The ground-state spin of Mn₇ as a 7-site fragment of the face-centred cubic lattice

All 7 sites are Mn²⁺ (s = 5/2). H = Σ J Sᵢ·Sⱼ over 10 bonds (model values, cm⁻¹):
J = 6 on 4–5, 4–6, 5–7, 6–7
J = 3 on 1–5, 2–4, 2–5, 2–6, 2–7, 3–6
Without diagonalizing, which total spin from 1/2 to 35/2 has the least energy E(S)? M is the total Sᶻ.

Bounds, including those in the coupled state's steps, are rounded outwards (lower ones down, upper ones up) unless marked “about”. Differences and the percentage come from the printed bounds.

Lieb–Mattis fails on the loop 2–4–5–2, with its 3 antiferromagnetic bonds. A best collinear state turns 5, 6 down and frustrates 2–4, 2–7, for an energy −262.5 + 2×37.5 = −187.5 and |M| = 15/2. Others tie with it at |M| = 5/2.

S(A) sums the spins on the sites A, and a ⊗ b → c gives the sizes of two spins and of their sum. In a coupled state Sᵢ acts as gᵢS(A) (projection theorem), with g = 1 at first. Joining A to B adds the energy K times the product S(A)·S(B), where K = Σ J gᵢgⱼ over the bonds between them:
  Align S(1,4,7) to 15/2: g = 1/3.
  S(1,4,7) with S₂, 15/2 ⊗ 5/2 → 7: product (56 − 63.75 − 8.75)/2 = −8.25, K = 2×3×(1/3) = 2, energy −16.5; g scales by (63.75 − 8.25)/56 = 111/112 and 1/112.
  S(1,2,4,7) with S₅, 7 ⊗ 5/2 → 9/2: product (24.75 − 56 − 8.75)/2 = −20, K = 3×(37/112) + 3×(1/112) + 2×6×(37/112) = 279/56, energy −1395/14; g scales by (56 − 20)/24.75 = 16/11 and −5/11.
  S(1,2,4,5,7) with S₃, 9/2 ⊗ 5/2 → 7: product (56 − 24.75 − 8.75)/2 = 11.25, K = 0, energy 0; g scales by (24.75 + 11.25)/56 = 9/14 and 5/14.
  S(1…5,7) with S₆, 7 ⊗ 5/2 → 9/2: product (24.75 − 56 − 8.75)/2 = −20, K = 3×(9/1078) + 3×(5/14) + 2×6×(333/1078) = 2589/539, energy < −96.06.
So min E ≤ −16.5 − 1395/14 − 96.06 < −212.20, with S = 9/2. A matrix-product state certifies E(9/2) ≤ −217.91. Any sector with a lower bound above that is out.

Split H − 24M into solvable pieces, whose minima add up to a lower bound. M′ is a piece's own M:
  1.5 S₅·S(1,4) − 5.25M′ is least at 5/2 ⊗ 5 → 5/2: 1.5×(−15) − 5.25×(5/2) = −35.625; likewise S₅·S(1,7), S₆·S(3,4) and S₆·S(3,7)
  0.75 S(2,4,5)² − 5.25M′ is least at spin 5/2: 0.75×8.75 − 5.25×(5/2) = −6.5625; likewise S(2,4,6)², S(2,5,7)² and S(2,6,7)²
  3 S(4,7)·S(5,6) − 3M′ is least at 5 ⊗ 5 → 0: 3×(−30) − 3×0 = −90
Bonds in several pieces get their full J: 2×1.5 = 3 on 1–5, 2–4, 2–5; 3 + 2×1.5 = 6 on 4–5 (and bonds equivalent by symmetry). The pieces' fields total 2×5.25 = 10.5 on 1, 3; 4×5.25 = 21 on 2; 4×5.25 + 3 = 24 on 4, 5, 6, 7. The field missing on single spins costs at most 2×13.5×(5/2) + 3×(5/2) = 75. Subtract the squares' s(s+1) terms, 78.75. The sum is −4×35.625 − 4×6.5625 − 90 − 75 − 78.75 = −412.5, so at M = S, E(S) ≥ −412.5 + 24S. That reaches −217.91 at S ≈ 8.11, and excludes S ≥ 17/2.

A moment bound minimizes ⟨H⟩ requiring only ⟨O†O⟩ ≥ 0 for spin polynomials O of a given degree (at degree 3, scalars and vectors on connected sites), and that S² acts as S(S+1) in the moments used. Optimality adds two facts about a sector's lowest state: ⟨[H, Sᵢ·Sⱼ×Sₖ]⟩ = 0, and ⟨[O, [H, O]]⟩ ≥ 0 for O = Σ c Sᵢ·Sⱼ. Certified bounds on E(S) (costs are for S = 9/2), with a dash where one wasn't run:
S | multiplets | degree 1 (10 moments, <0.1 s) ≥ | degree 2 (95, <0.1 s) ≥ | + optimality (95, 0.1 s) ≥ | + degree 3 (330, 0.4 s) ≥ | trial ≤
1/2 | 1050 | −247.32 | −204.28 | – | – | –
3/2 | 1974 | −255.22 | −209.67 | – | – | –
5/2 | 2666 | −262.51 | −214.87 | – | – | –
7/2 | 3060 | −265.60 | −217.12 | −217.05 | −216.74 | −216.72
9/2 | 3150 | −267.87 | −218.37 | −218.29 | −217.93 | −217.91
11/2 | 2975 | −269.00 | −218.25 | −218.17 | −217.80 | −217.78
13/2 | 2604 | −268.65 | −216.17 | – | – | –
15/2 | 2121 | −266.40 | −211.61 | – | – | –
The spins not listed are already excluded.

Degree 1 removes none; degree 2 removes S = 1/2 to 7/2, 13/2 and 15/2; optimality removes none; degree 3 removes S = 11/2. E(9/2) is enclosed to 0.02 cm⁻¹ (0.0092% of 217.91). So the ground state has S = 9/2, and not the collinear 5/2 or 15/2. The lowest level of another spin lies between −217.8 + 217.91 = 0.11 and −217.78 + 217.93 = 0.15 cm⁻¹ higher. In H − hM, no higher spin crosses before h = 0.11 cm⁻¹, about 0.12 T at g = 2 (0.9337 cm⁻¹ per tesla).

Uncertified mean ⟨Sᶻᵢ⟩ at M = S = 9/2 in the last relaxation (trial state in brackets): 2.25 (2.25) on {1,3}, 0.31 (0.30) on {2}, 1.69 (1.70) on {4,7}, −1.85 (−1.85) on {5,6}. Over all sites they add up to M, apart from rounding.